One electron on the bare nuclei of C₅H₃FOS (SMILES O=C(F)c1cccs1)

The 11 nuclei of C₅H₃FOS are fixed by this idealized Z-matrix, in bohr and degrees:
O1
C2 O1 2.3
F3 C2 2.55 O1 116
C4 C2 2.75 O1 128 F3 180
C5 C4 2.6 C2 128 O1 180
C6 C5 2.7 C4 112 C2 180
C7 C6 2.6 C5 112 C4 0
S8 C7 3.25 C6 112 C5 0
H9 C5 2.05 C4 123 C2 0
H10 C6 2.05 C5 125 C4 180
H11 C7 2.05 C6 128 C5 180
One nonrelativistic electron in ℝ³ has H = −½Δ − Σ Zᵢ/rᵢ in atomic units. We enclose the deepest levels of this ion, C₅H₃FOS⁶⁵⁺.

Bounds are rounded outwards (lower ones down, upper ones up). Percentages come from the printed numbers.

Near a nucleus Z, the other 10 attract by Φ + U₁ + U₂ + …, where the multipole Uₗ has the angular mean square (Mₗrˡ)²/(2l+1), so M₁ is the field. Its 1s level should be near e = −Z²/2 − Φ. Distances are shown rounded, but all sums use them unrounded.
F3: Φ = 8/4.12 + 6/2.55 + 6/4.50 + 6/5.47 + 6/8.12 + 6/9.07 + 16/7.48 + 1/5.09 + 1/9.66 + 1/11.1 ≈ 10.658, so e ≈ −51.158. The fields, 0.92 from C2, 0.47 from O1, 0.30 from C4, 0.29 from S8 and 6 more, combine to M₁ = 2.10; M₂ = 0.502 and M₃ = 0.156.
S8: Φ = 8/5.85 + 6/5.18 + 9/7.48 + 6/3.23 + 2×6/4.86 + 6/3.25 + 1/6.83 + 1/6.84 + 1/4.63 ≈ 10.413, so e ≈ −138.413. The fields, 0.58 from C4, 0.57 from C7, 0.25 from C5, 0.25 from C6 and 6 more, combine to M₁ = 1.55; M₂ = 0.291 and M₃ = 0.086.

Cutting space into disjoint balls and their exterior, with Neumann conditions, lowers every level. For a nucleus alone in a ball of radius d, the slopes of hydrogen's regular s and p solutions at Zd give floors, in units of Z²: S (d = 0.9) has its first two levels above −0.501×256 and −0.127×256; F (d = 1.1) has its first two levels above −0.501×81 and −0.142×81; O (d = 0.6) has no level under −0.509×64; C (d = 0.7) has no level under −0.522×36; H (d = 0.6) has no level under −2.557. In O1's ball the others attract by at most Σ Z/(distance − 0.6) ≈ 6/1.7 + 9/3.52 + 6/3.94 + 6/6.34 + 6/8.32 + 6/8.05 + 16/5.25 + 1/7.12 + 1/10.3 + 1/9.79, which rounds up to 13.5. The exterior's potential is harmonic, so it is lowest on some ball's surface. For each ball, here are that attraction, the floors under its first two levels, and the floor under the potential on its surface.
ball | others | first | second | surface
O1 | 13.5 | −46.1 | – | −26.9
C2 | 20.2 | −39.0 | – | −28.8
F3 | 14.6 | −55.2 | −26.2 | −22.8
C4 | 20.7 | −39.5 | – | −29.3
C5 | 17.5 | −36.3 | – | −26.1
C6 | 16.1 | −34.9 | – | −24.7
C7 | 16.8 | −35.6 | – | −25.4
S8 | 13.2 | −141.5 | −45.8 | −31.0
H9 (the worst H) | 15.9 | −18.5 | – | −17.6
So at most 2 levels lie under ρ = −46.1, set by O1's first level, and the ground energy is at least −141.5, against −2178 for the united atom. The balls tried give no ρ a full hartree above the 1s levels of C and O, so those aren't enclosed.

With that count, Temple's lower bound lies about σ²/(−46.1 − e) under the energy of a trial function with variance σ². A plain 1s has σ² ≈ M₁²/Z² + 9M₂²/2Z⁴ + 45M₃²/Z⁶. The factor 1 + Σ Uₗ(1/(lZ²) + r/((l+1)Z)), over l ≤ L, cancels those multipoles and gains about 9M₁²/4Z⁴ + 15M₂²/2Z⁶ + 525M₃²/8Z⁸.
F3: σ² ≈ 2.10²/81 + 0.502²/1458 + 0.156²/11810 ≈ 0.055, and with every remainder bounded it is at most 0.055, costing 0.055/5.06 = 0.011. Polarizing gains 0.0015 + 3.6×10⁻⁶ + 3.7×10⁻⁸, and leaves σ² ≤ 0.00026, 2.1×10⁻⁵, 1.8×10⁻⁵ for L = 1, 2, 3.
S8: σ² ≈ 1.55²/256 + 0.291²/14564 + 0.086²/372827 ≈ 0.0094, and with every remainder bounded it is at most 0.0095, costing 0.0095/92.3 = 0.00010. Polarizing gains 8.2×10⁻⁵ + 3.8×10⁻⁸ + 1.1×10⁻¹⁰, and leaves σ² ≤ 6.3×10⁻⁶, 7.1×10⁻⁸, 5.0×10⁻⁸ for L = 1, 2, 3.

Lehmann's method treats the 2 functions together: if (H−λ)(H−ρ) is negative on the span of m of them, m levels lie between λ and ρ. Terms between sites are bounded by Cauchy–Schwarz. This and Ritz's upper bounds take 0.2 s of interval arithmetic. The table has each level's enclosure without polarization, its widths before rounding as L grows, and the best enclosure.
level | near | L=0 | widths at L=1, 2, 3 | best | width/Φ
1 | S8 | [−138.41283, −138.41272] | 7×10⁻⁸, 7×10⁻¹⁰, 5×10⁻¹⁰ | [−138.412805443, −138.412805441] | 2×10⁻⁸%
2 | F3 | [−51.169, −51.158] | 5×10⁻⁵, 4×10⁻⁶, 3×10⁻⁶ | [−51.159672, −51.159668] | 4×10⁻⁵%

To more digits F3's e is in [−51.1581544, −51.1581543], so level 2 lies between 0.00151 and 0.00152 below it. The balls' −141.5 was 2.2% too low.